Sturmian bounds for He₂H₇¹⁰⁺ as a piece of the square lattice

Nuclei 1–9, of charges 1, 1, 1, 2, 1, 2, 1, 1, 1, are fixed in the xy plane at (0,0), (0,1), (1,1), (1,2), (2,1), (3,0), (3,1), (4,1) and (4,2), in units of 0.5. An electron in ℝ³, at distances r₁, …, r₉ from them, has H = −½Δ − 1/r₁ − 1/r₂ − 1/r₃ − 2/r₄ − 1/r₅ − 2/r₆ − 1/r₇ − 1/r₈ − 1/r₉ in atomic units. We enclose its ground energy E.

Bounds are rounded outwards (lower ones down, upper ones up), and the ratios Mv/v up for E's lower bound and down for its upper one. Gaps and percentages of −E come from the printed bounds.

The point group C₂h makes the sites within {1,9}, {2,8}, {3,7} and {4,6} equivalent. The table gives the distances Rᵢⱼ, the potential of the other charges Zⱼ, and ⟨H⟩ (rounded up) in each nucleus's own 1s orbital. Distances, overlaps and matrices are shown rounded, but used unrounded.
site | to 1,9 | to 2,8 | to 3,7 | to 4,6 | to 5 | Σ Zⱼ/Rᵢⱼ | 1s energy
1 | 2.24 | 0.5, 2.06 | 0.707, 1.58 | 1.12, 1.5 | 1.12 | 9.00 | −6.92
2 | 0.5, 2.06 | 2 | 0.5, 1.5 | 0.707, 1.58 | 1 | 10.7 | −7.32
3 | 0.707, 1.58 | 0.5, 1.5 | 1 | 0.5, 1.12 | 0.5 | 13.5 | −8.17
4 | 1.12, 1.5 | 0.707, 1.58 | 0.5, 1.12 | 1.41 | 0.707 | 9.33 | −10.2
5 | 1.12 (×2) | 1 (×2) | 0.5 (×2) | 0.707 (×2) | – | 13.4 | −8.44
Site 4 gives E ≤ −10.2, and merging all 11 units of charge gives E ≥ −60.5.

In the inner product of −½Δ + k²/2, k/rᵢ = Σₙ Pᵢₙ/n, where Pᵢₙ projects on the n² Sturmians of shell n about site i (hydrogen orbitals, all with exponent k). So H ≥ −k²/2 exactly when K = Σ ZᵢPᵢₙ/n is at most k (Birman–Schwinger). Past shell N, replacing 1/n by 1/(N+1) raises K and gives a lower bound on E, while replacing it by 0 gives an upper bound. As Σₙ Pᵢₙ = 1, either leaves a finite matrix.

For N = 1, K ≤ 5.5 + ½Σ ZᵢPᵢ₁, and that sum's nonzero eigenvalues are those of Mᵢⱼ = S(Rᵢⱼ)Zⱼ, with the overlap S(R) = (1+kR)e^(−kR). For a positive v, the top one lies between the least and greatest (Mv)ᵢ/vᵢ (Collatz–Wielandt). At k = 6.6, S(0.5) = 0.159, S(0.707) = 0.053, S(1) = 0.010, S(1.12) = 0.0052, S(1.41) = 0.00091, S(1.5) = 0.00055 and the rest are under 0.0005. Here are M, with its columns summed over equivalent sites, and a v:
M | 1,9 | 2,8 | 3,7 | 4,6 | 5 | v | Mv/v
1 | 1.000 | 0.159 | 0.054 | 0.012 | 0.005 | 1 | 1.241
2 | 0.159 | 1.000 | 0.159 | 0.107 | 0.010 | 1 | 1.543
3 | 0.054 | 0.159 | 1.010 | 0.328 | 0.159 | 1 | 2.038
4 | 0.006 | 0.054 | 0.164 | 2.002 | 0.053 | 2 | 2.141
5 | 0.010 | 0.021 | 0.317 | 0.213 | 1 | 1 | 1.775
So K ≤ 5.5 + 2.141/2 ≤ 6.6, and E ≥ −21.78.
For the upper bound, K ≥ Σ ZᵢPᵢ₁. At k = 3.3, S(0.5) = 0.509, S(0.707) = 0.323, S(1) = 0.159, S(1.12) = 0.117, S(1.41) = 0.053, S(1.5) = 0.042, S(1.58) = 0.034, S(2) = 0.010, S(2.06) = 0.0087 and S(2.24) = 0.0052. Here are M, with its columns summed over equivalent sites, and a v:
M | 1,9 | 2,8 | 3,7 | 4,6 | 5 | v | Mv/v
1 | 1.005 | 0.518 | 0.357 | 0.319 | 0.117 | 1 | 4.418
2 | 0.518 | 1.010 | 0.551 | 0.714 | 0.159 | 2 | 3.404
3 | 0.357 | 0.551 | 1.159 | 1.252 | 0.509 | 3 | 3.406
4 | 0.159 | 0.357 | 0.626 | 2.107 | 0.323 | 3 | 3.346
5 | 0.234 | 0.317 | 1.018 | 1.293 | 1 | 3 | 3.600
So K reaches 3.346 ≥ 3.3, and E ≤ −5.445.

More shells, with k tuned, give these bounds in interval arithmetic. Only functions invariant under C₂h are needed, as the ground state is positive.
N | functions | tail 11/(N+1) | lower | upper | gap/(−E) | time
1 | 5 | 11/2 | −21.5 | −5.6 | 127% | 20 ms
2 | 18 | 11/3 | −14.6 | −8.5 | 49% | 20 ms
3 | 46 | 11/4 | −13.1 | −10.6 | 20% | 20 ms
4 | 90 | 11/5 | −12.69 | −11.81 | 7.0% | 30 ms
6 | 252 | 11/7 | −12.56 | −12.40 | 1.3% | 50 ms
8 | 540 | 11/9 | −12.531 | −12.485 | 0.37% | 0.2 s
12 | 1638 | 11/13 | −12.521 | −12.508 | 0.10% | 2.4 s
From N = 8 to 12 the gap falls like N^−3.1. The upper bound passes site 4's −10.2 by N = 3. An uncertified Ritz calculation in 405 Gaussians gives −12.516.

A cut only misprices the weight beyond it. Here, uncertified, are the N = 12 trial state's weights ⟨Pᵢₙ⟩ in percent, the Gaussians' ⟨1/rᵢ⟩ = −∂E/∂Zᵢ, and the same derivative of the N = 2 lower bound.
site | n=1 | 2 | 3 | 4 | 5 | 6 | n>6 | ⟨1/rᵢ⟩ | at N=2
1 | 2.1 | 11.0 | 26.4 | 30.3 | 17.4 | 6.7 | 6.1 | 0.919 | 1.48
2 | 6.3 | 20.1 | 28.3 | 21.2 | 12.7 | 6.3 | 5.1 | 1.11 | 1.68
3 | 28.3 | 34.8 | 20.6 | 10.7 | 3.4 | 0.9 | 1.3 | 1.77 | 2.19
4 | 19.4 | 28.9 | 25.6 | 15.0 | 6.9 | 2.0 | 2.2 | 1.52 | 2.43
5 | 40.3 | 39.3 | 17.5 | 1.2 | 1.0 | 0.2 | 0.5 | 2.08 | 2.18
So ⟨−½Δ⟩ ≈ −12.52 + 2×0.919 + 2×1.11 + 2×1.77 + 4×1.52 + 2.08 ≈ 3.2. Cutting only some sites from 8 shells to 2 drops the lower bound from −12.54 to −13.03 for {1,9} (3.9% of −E), −12.98 for {4,6} (3.5%), −12.91 for {2,8} (3.0%), −12.66 for {3,7} (0.96%) and −12.55 for {5} (0.080%).

Changing the charge of {3,7}, at N = 8:
charge | E
0.25 | [−9.993, −9.952]
0.5 | [−10.814, −10.772]
0.75 | [−11.660, −11.617]
1 | [−12.531, −12.485]
1.25 | [−13.428, −13.376]
1.5 | [−14.352, −14.292]
E is concave in it, with slope −2⟨1/r₃⟩. So the chords from 1 to 0.5 and 1.5 prove 1.6 ≤ ⟨1/r₃⟩ ≤ 1.87.